Squares of differential operators for a quartic dispersion

(a) On the line, with p = −i d/dx, let H = p⁴ + 4p² + x⁴ + (1/2)x². Enclose E₀, the infimum of ⟨H⟩.
(b) As in (a), with H = p⁴ + 4p² + x⁴ + x².
(c) As in (a), with H = p⁴ + 4p² + x⁴ + 4x².

Bounds are rounded outwards (lower ones down, upper ones up). Gaps and percentages come from the rounded numbers as printed.

(a) H is real, so take ψ real. Products are reduced by parts: ∫fψψ′ = −½∫f′ψ², ∫fψ′ψ″ = −½∫f′ψ′² and ∫fψψ″ = ∫(½f″ψ² − fψ′²).

The squares
  ‖ψ″ + (1/4)ψ‖² = ⟨p⁴ − (1/2)p² + 1/16⟩
  ‖x²ψ − (3/4)ψ‖² = ⟨x⁴ − (3/2)x² + 9/16⟩
  (9/2)‖ψ′ + (2/3)xψ‖² = ⟨(9/2)p² + 2x² − 3⟩
add up to ⟨H − 19/8⟩, so E₀ ≥ 19/8 = 2.375.

Mixing xψ′ into the squares does better:
  ‖ψ″ + x²ψ + (7/5)xψ′ + (2/5)ψ‖² = ⟨p⁴ − (1/25)px²p − (11/5)p² + x⁴ − (17/5)x² + 8/5⟩
  (1/25)‖xψ′ + ψ‖² = ⟨(1/25)px²p⟩
  (31/5)‖ψ′ + (49/62)xψ‖² = ⟨(31/5)p² + (2401/620)x² − 49/10⟩
  (17/620)‖xψ‖² = ⟨(17/620)x²⟩
These add up to ⟨H − 33/10⟩, so E₀ ≥ 33/10 = 3.3.

The state e^(−3x²/8) has ⟨p⁴⟩ = 27/64, ⟨p²⟩ = 3/8, ⟨x⁴⟩ = 4/3 and ⟨x²⟩ = 2/3, so E₀ ≤ 27/64 + 3/2 + 4/3 + 1/3 = 689/192 < 3.589.

The state (1 + 3x²/8)e^(−5x²/8) has ⟨p⁴⟩ = 15825/35008, ⟨p²⟩ = 1715/4376, ⟨x⁴⟩ = 3156/2735 and ⟨x²⟩ = 358/547, so E₀ ≤ 15825/35008 + 1715/1094 + 3156/2735 + 179/547 < 3.501.

So 3.300 ≤ E₀ ≤ 3.501, a gap of 5.8% of the height above the least value of H's Weyl symbol (3.47). Numerically (uncertified) E₀ ≈ 3.4703. On the same scale the lower bounds 2.375 and 3.300 miss it by 32% and 4.9%, and the upper bounds 3.589 and 3.501 by 3.4% and 0.88%.

(b) The squares
  ‖ψ″ + (1/2)ψ‖² = ⟨p⁴ − p² + 1/4⟩
  ‖x²ψ − (3/4)ψ‖² = ⟨x⁴ − (3/2)x² + 9/16⟩
  5‖ψ′ + (7/10)xψ‖² = ⟨5p² + (49/20)x² − 7/2⟩
  (1/20)‖xψ‖² = ⟨(1/20)x²⟩
add up to ⟨H − 43/16⟩, so E₀ ≥ 43/16 > 2.687.

Mixing xψ′ into the squares does better:
  ‖ψ″ + x²ψ + (7/5)xψ′ + (2/5)ψ‖² = ⟨p⁴ − (1/25)px²p − (11/5)p² + x⁴ − (17/5)x² + 8/5⟩
  (1/25)‖xψ′ + ψ‖² = ⟨(1/25)px²p⟩
  (31/5)‖ψ′ + (26/31)xψ‖² = ⟨(31/5)p² + (676/155)x² − 26/5⟩
  (6/155)‖xψ‖² = ⟨(6/155)x²⟩
These add up to ⟨H − 18/5⟩, so E₀ ≥ 18/5 = 3.6.

The state e^(−3x²/8) has ⟨p⁴⟩ = 27/64, ⟨p²⟩ = 3/8, ⟨x⁴⟩ = 4/3 and ⟨x²⟩ = 2/3, so E₀ ≤ 27/64 + 3/2 + 4/3 + 2/3 = 251/64 < 3.922.

The state (1 + x²/3)e^(−2x²/3) has ⟨p⁴⟩ = 140/249, ⟨p²⟩ = 110/249, ⟨x⁴⟩ = 4833/5312 and ⟨x²⟩ = 381/664, so E₀ ≤ 140/249 + 440/249 + 4833/5312 + 381/664 = 60763/15936 < 3.813.

So 3.600 ≤ E₀ ≤ 3.813, a gap of 5.6% of the height above the least value of H's Weyl symbol (3.78). Numerically (uncertified) E₀ ≈ 3.7809. On the same scale the lower bounds 2.687 and 3.600 miss it by 29% and 4.8%, and the upper bounds 3.922 and 3.813 by 3.7% and 0.85%.

(c) The squares
  ‖ψ″ + (1/2)ψ‖² = ⟨p⁴ − p² + 1/4⟩
  ‖x²ψ − (1/2)ψ‖² = ⟨x⁴ − x² + 1/4⟩
  5‖ψ′ + xψ‖² = ⟨5p² + 5x² − 5⟩
add up to ⟨H − 9/2⟩, so E₀ ≥ 9/2 = 4.5.

Mixing xψ′ into the squares does better:
  ‖ψ″ + x²ψ + (4/3)xψ′ + (2/3)ψ‖² = ⟨p⁴ − (2/9)px²p − (8/3)p² + x⁴ − (8/3)x² + 14/9⟩
  (2/9)‖xψ′ + (1/2)ψ‖² = ⟨(2/9)px²p − 1/18⟩
  (20/3)‖ψ′ + xψ‖² = ⟨(20/3)p² + (20/3)x² − 20/3⟩
These add up to ⟨H − 31/6⟩, so E₀ ≥ 31/6 > 5.16.

The state e^(−x²/2) has ⟨p⁴⟩ = 3/4, ⟨p²⟩ = 1/2, ⟨x⁴⟩ = 3/4 and ⟨x²⟩ = 1/2, so E₀ ≤ 3/4 + 2 + 3/4 + 2 = 11/2 = 5.5.

So 5.16 ≤ E₀ ≤ 5.50, a gap of 6.3% of the height above the least value of H's Weyl symbol (5.43). Numerically (uncertified) E₀ ≈ 5.434. On the same scale the lower bounds 4.50 and 5.16 miss it by 17% and 5.0%, and the upper by 1.2%.